Rydberg blockade on a 29-site patch of the kagome lattice, at detuning Δ = 1

29 atoms sit on a triangular grid of spacing 1 (dots are empty):
   .   1   .   .   .   .
 .   .   2   .   3   .   .
   .   .   4   .   5   .
 .   6   7   8   9  10   .
   .  11   .  12   .  13
14  15  16  17  18   .  19
  20   .  21   .  22   .
23  24  25  26  27  28  29
A radius of 1.9 blockades 76 pairs. No such pair may be doubly excited. In units of half the Rabi frequency, H = −Σ σˣᵢ − Δk on the allowed configurations, where k counts excited atoms and Δ = 1. Bound the lowest energy E₀.

Bounds, including those on Hψ/ψ, ⟨k⟩ and the cliques' levels, are rounded outwards (lower ones down, upper ones up). Widths come from the printed bounds.

Keeping the blockade only inside the cliques {1,2}, {3,5}, {4,7,8}, {6}, {9,10,13}, {11,14,15}, {12,16,17}, {18}, {19,22,29}, {20,23,24}, {21,25,26}, {27,28} enlarges the space, which can only lower the energy. Each clique is then a superatom whose drive grows as √size, with lowest level −(1 + √(1 + 4×3))/2 > −2.303, −(1 + √(1 + 4×2))/2 = −2 and −(1 + √(1 + 4×1))/2 > −1.619, so E₀ ≥ −7×2.303 − 3×2 − 2×1.619 = −25.359.

Off-diagonal elements are ≤ 0, so E₀ ≥ min Hψ/ψ for any ψ > 0 (Barta). The N(k) configurations with k excitations leave at most F(k) atoms free to be excited. Take ψ = 0.87ᵏ. Then Hψ/ψ (last column) is lowest for an excited set that leaves the most free:
k | N | such a set | its free atoms | F | −k/0.87 − k − 0.87F ≥
0 | 1 | {} | {1…29} | 29 | −25.23
1 | 29 | {1} | {3…29} | 27 | −25.64
2 | 330 | {1,3} | {6,7,8,10…29} | 23 | −24.31
3 | 1929 | {1,19,28} | {3…12,14…18,20,21,23,24,25,26} | 21 | −24.72
4 | 6379 | {1,3,10,19} | {6,7,8,11,14…18,20,21,23…28} | 17 | −23.39
5 | 12,438 | {1,3,10,19,28} | {6,7,8,11,14…18,20,21,23,24,25,26} | 15 | −23.8
6 | 14,520 | {1,3,10,18,19,28} | {6,7,8,11,14,15,16,20,23,24,25,26} | 12 | −23.34
7 | 10,145 | {1,3,10,18,19,26,28} | {6,7,8,11,14,15,16,20,23,24} | 10 | −23.75
8 | 4216 | {1,3,6,8,10,14,16,24} | {18,19,22,26,27,28,29} | 7 | −23.29
9 | 1074 | {1,3,6,8,10,18,19,26,28} | {14,16,20,23,24} | 5 | −23.7
10 | 196 | {1,3,6,8,10,14,16,18,24,26} | {19,28,29} | 3 | −24.11
11 | 27 | {3,6,8,10,14,16,18,19,24,26,28} | {1,2} | 2 | −25.39
12 | 2 | {1,3,6,8,10,14,16,18,19,24,26,28} | {} | 0 | −25.8
So this ψ gives E₀ ≥ −25.80. From above, ψ = 2.3ᵏ weights the rows by N×5.29ᵏ, mostly k = 6 (2.2%), k = 7 (8.2%), k = 8 (18.0%), k = 9 (24.2%), k = 10 (23.4%), k = 11 (17.0%) and k = 12 (6.7%). The unrounded weights give ⟨k⟩ ≥ 9.348, so E₀ ≤ −(1 + 2/2.3)⟨k⟩ ≤ −17.47.

Now let ψ be any function of k. Barta gives E₀ ≥ −23.62 if every ratio r(k) = ψ(k+1)/ψ(k) has F(k)r(k) ≤ 23.62 − k − k/r(k−1). Rounding each down:
  r(0) = 23.62/29 → 0.814
  r(1) = (23.62 − 1 − 1/0.814)/27 → 0.792
  r(2) = (23.62 − 2 − 2/0.792)/23 → 0.83
  r(3) = (23.62 − 3 − 3/0.83)/21 → 0.809
  r(4) = (23.62 − 4 − 4/0.809)/17 → 0.863
  r(5) = (23.62 − 5 − 5/0.863)/15 → 0.855
  r(6) = (23.62 − 6 − 6/0.855)/12 → 0.883
  r(7) = (23.62 − 7 − 7/0.883)/10 → 0.869
  r(8) = (23.62 − 8 − 8/0.869)/7 → 0.916
  r(9) = (23.62 − 9 − 9/0.916)/5 → 0.958
  r(10) = (23.62 − 10 − 10/0.958)/3 → 1.06
  r(11) = (23.62 − 11 − 11/1.06)/2 → 1.121
and finally 23.62 − 12 − 12/1.121 ≈ 0.92 ≥ 0. This is a tridiagonal eigenproblem with squared off-diagonals (k+1)F(k) = 29, 54, 69, 84, 85, 90, 84, 80, 63, 50, 33, 24. Rayleigh's upper bound replaces F(k) by its mean (k+1)N(k+1)/N(k), giving 29, 2²×330/29 ≈ 45.5, 3²×1929/330 ≈ 52.6, 4²×6379/1929 ≈ 52.9, 5²×12438/6379 ≈ 48.7, 6²×14520/12438 ≈ 42.0, 7²×10145/14520 ≈ 34.2, 8²×4216/10145 ≈ 26.6, 9²×1074/4216 ≈ 20.6, 10²×196/1074 ≈ 18.2, 11²×27/196 ≈ 16.7, 12²×2/27 ≈ 10.7.

Barta's and Rayleigh's bounds, each optimized separately, with parameters counted after symmetry and widths relative to the 7.9331 that driving provably gains below −12:
  ψ(k), from the two tridiagonal eigenvalues (12 parameters): [−23.6132, −17.7704], 74%
  a factor per excited atom (29 parameters, 0.7 s): [−23.5633, −19.9224], 46%
  × a function of k (40 parameters, 1 s): [−22.0956, −19.9240], 27%
  × a factor per free atom (68 parameters, 11 s): [−20.1916, −19.9325], 3.3%
  eigenvector (all 51,286 configurations, 0.2 s): [−19.9332, −19.9331]

Elsewhere ψ(k) gives [−6.35, −5.63] at Δ = −4, [−17.33, −13.03] at Δ = 0, [−31.88, −27.83] at Δ = 2 and [−241.18, −240.53] at Δ = 20. For large Δ the ends approach −12Δ − 24/Δ and −12Δ − 10.7/Δ.